When does the finite-range well r⁴(1 − r³) first bind in the s wave? Pointwise and averaged bounds

Take H = −∇² − g v(r) (ħ = 1, mass ½) in the continuum in three dimensions, with v(r) = r⁴(1 − r³) for r < 1 and v = 0 beyond. Bound states with ℓ = 0 appear at g = g₁, g₂, …. Write the radial function at zero energy as f, and bound g₁ by iterating from f₀ = 1 − r/2. Compare the start 1 − r⁴/5, and the case of ℓ = 1.

Bounds are rounded outwards (lower ones down, upper ones up), and Temple's parameter ρ is rounded down. Errors and gaps come from the printed numbers.

Let h = Gf be the bounded solution of −h″ − 2h′/r = v f on r ≤ 1 with h′(1) = −h(1), which joins on to the radial function 1/r outside. G has a positive kernel and eigenvalues 1/gⱼ, so g₁ lies between the extremes of f/Gf for any positive f (Collatz–Wielandt). Put fₙ₊₁ = Gfₙ.

v f₀ = r⁴ − r⁵/2 − r⁷ + r⁸/2
f₁ = 43/1260 − r⁶/42 + r⁷/112 + r⁹/90 − r¹⁰/220
f₀/f₁ has an interior minimum just above 19.32 at r ≈ 0.90, and has its maximum 1/(43/1260) = 1260/43 ≈ 29.302 at r = 0. Then f₂ is found in the same way, but not written out.

G is symmetric, so aᵢ₊ⱼ = ∫₀¹ r² v fᵢ fⱼ dr depends only on i + j, and each aₖ/aₖ₊₁ is a Rayleigh quotient above g₁.
a₀ = 1/7 − 1/8 + 1/36 − 1/10 + 1/11 − 1/48 = 871/55440 ≈ 0.01571068
a₁ ≈ 0.00078903043, a₀/a₁ ≈ 19.91137
a₂ ≈ 0.000039696406, a₁/a₂ ≈ 19.87662
a₃ ≈ 1.9972974×10⁻⁶, a₂/a₃ ≈ 19.87506
a₄ ≈ 1.0049304×10⁻⁷, a₃/a₄ ≈ 19.87498

Temple's inequality needs a number ρ ≤ g₂. Here Tr G = ∫₀¹ r v dr = 1/18 ≈ 0.055556, so g₁ ≤ a₁/a₂ ≤ 19.88 gives g₂ ≥ 1/(1/18 − 1/19.88) ≥ 190. With ρ = 190, g₁ ≥ (ρaₖ₊₁ − aₖ)/(ρaₖ₊₂ − aₖ₊₁) if the numerator is positive, and k = 0 gives about 0.134205/0.00675329. The row for fₙ gives the extremes of fₙ₋₁/fₙ, and then Temple's lower and Rayleigh's upper bound from the unrounded moments up to a₂ₙ, each pair with its relative gap.

iterate | least ratio | greatest | gap/g₁ | Temple | Rayleigh | gap/g₁
f₁ | 19.32 | 29.4 | 51% | 19.8725 | 19.8767 | 0.021%
f₂ | 19.835 | 20.00 | 0.83% | 19.8749725 | 19.8749818 | 0.000047%

A validated node count gives 19.87497746 < g₁ < 19.87497747, and g₂ ≈ 377.0. Measured from the middle of that interval, the last step divided the least ratio's error by 14 and Rayleigh's by 400.

Starting instead from f₀ = 1 − r⁴/5:
v f₀ = r⁴ − r⁷ − r⁸/5 + r¹¹/5
f₁ = 149/2925 − r⁶/42 + r⁹/90 + r¹⁰/550 − r¹³/910
f₀/f₁ has an interior minimum just above 19.49 at r ≈ 0.58, and has its maximum (4/5)/(3/77) = 308/15 ≈ 20.533 at r = 1.
v f₁ = 149r⁴/2925 − 149r⁷/2925 − r¹⁰/42 + 11r¹³/315 + r¹⁴/550 − r¹⁶/90 − 73r¹⁷/25025 + r²⁰/910
f₂ = 243329/94802400 − 149r⁶/122850 + 149r⁹/263250 + r¹²/6552 − 11r¹⁵/75600 − r¹⁶/149600 + r¹⁸/30780 + 73r¹⁹/9509500 − r²²/460460
f₁/f₂ has its minimum (149/2925)/(243329/94802400) = 62780256/3163277 ≈ 19.847 at r = 0, and has its maximum (3/77)/(29125053/14872858000) = 193154000/9708351 ≈ 19.896 at r = 1.
a₀ = 1/7 − 1/10 − 2/55 + 1/35 + 1/375 − 1/450 = 3076/86625 ≈ 0.03550938
a₁ ≈ 0.0017861776, a₀/a₁ ≈ 19.88009
a₂ ≈ 0.000089869611, a₁/a₂ ≈ 19.87521
So a₁/a₂ gives g₁ ≤ 19.87522, an error of 0.0012% instead of 0.0087%, and f₁/f₂ lies between 19.846 and 19.896, a gap of 0.25% instead of 0.83%.

For ℓ = 1, the radial function is r f, −h″ − 4h′/r = v f with h′(1) = −3h(1), and aᵢ₊ⱼ = ∫₀¹ r⁴ v fᵢ fⱼ dr. From f₀ = 1 − 3r/4:
v f₀ = r⁴ − 3r⁵/4 − r⁷ + 3r⁸/4
f₁ = 59/7560 − r⁶/54 + 3r⁷/280 + r⁹/108 − 3r¹⁰/520
f₀/f₁ has an interior minimum just above 68.6 at r ≈ 0.82, and has its maximum 1/(59/7560) = 7560/59 ≈ 128.14 at r = 0.
v f₁ = 59r⁴/7560 − 59r⁷/7560 − r¹⁰/54 + 3r¹¹/280 + r¹³/36 − 3r¹⁴/182 − r¹⁶/108 + 3r¹⁷/520
f₂ = 625/5762016 − 59r⁶/408240 + 59r⁹/816480 + r¹²/9720 − 3r¹³/58240 − r¹⁵/9720 + 3r¹⁶/55328 + r¹⁸/40824 − 3r¹⁹/217360
f₁/f₂ has an interior minimum just above 70.33 at r ≈ 0.89, and has its maximum (59/7560)/(625/5762016) = 1573884/21875 ≈ 71.949 at r = 0.
a₀ = 1/9 − 3/20 + 9/176 − 1/12 + 3/26 − 9/224 = 5939/1441440 ≈ 0.004120185
a₁ ≈ 0.000058299568, a₀/a₁ ≈ 70.67266
a₂ ≈ 8.2637266×10⁻⁷, a₁/a₂ ≈ 70.54876
a₃ ≈ 1.1715352×10⁻⁸, a₂/a₃ ≈ 70.53759
a₄ ≈ 1.6608965×10⁻¹⁰, a₃/a₄ ≈ 70.53632
Tr G = 1/54 ≈ 0.018519 and g₁ ≤ a₁/a₂ ≤ 70.55 allow ρ = 230. Temple's quotient at f₂ is about (1.8681583×10⁻⁶)/(2.6485267×10⁻⁸), so the moments give 70.53575 ≤ g₁ ≤ 70.53632, while f₁/f₂ lies between 70.33 and 72.0. These gaps are 0.00081% and 2.4% of the node count's g₁ ≈ 70.536.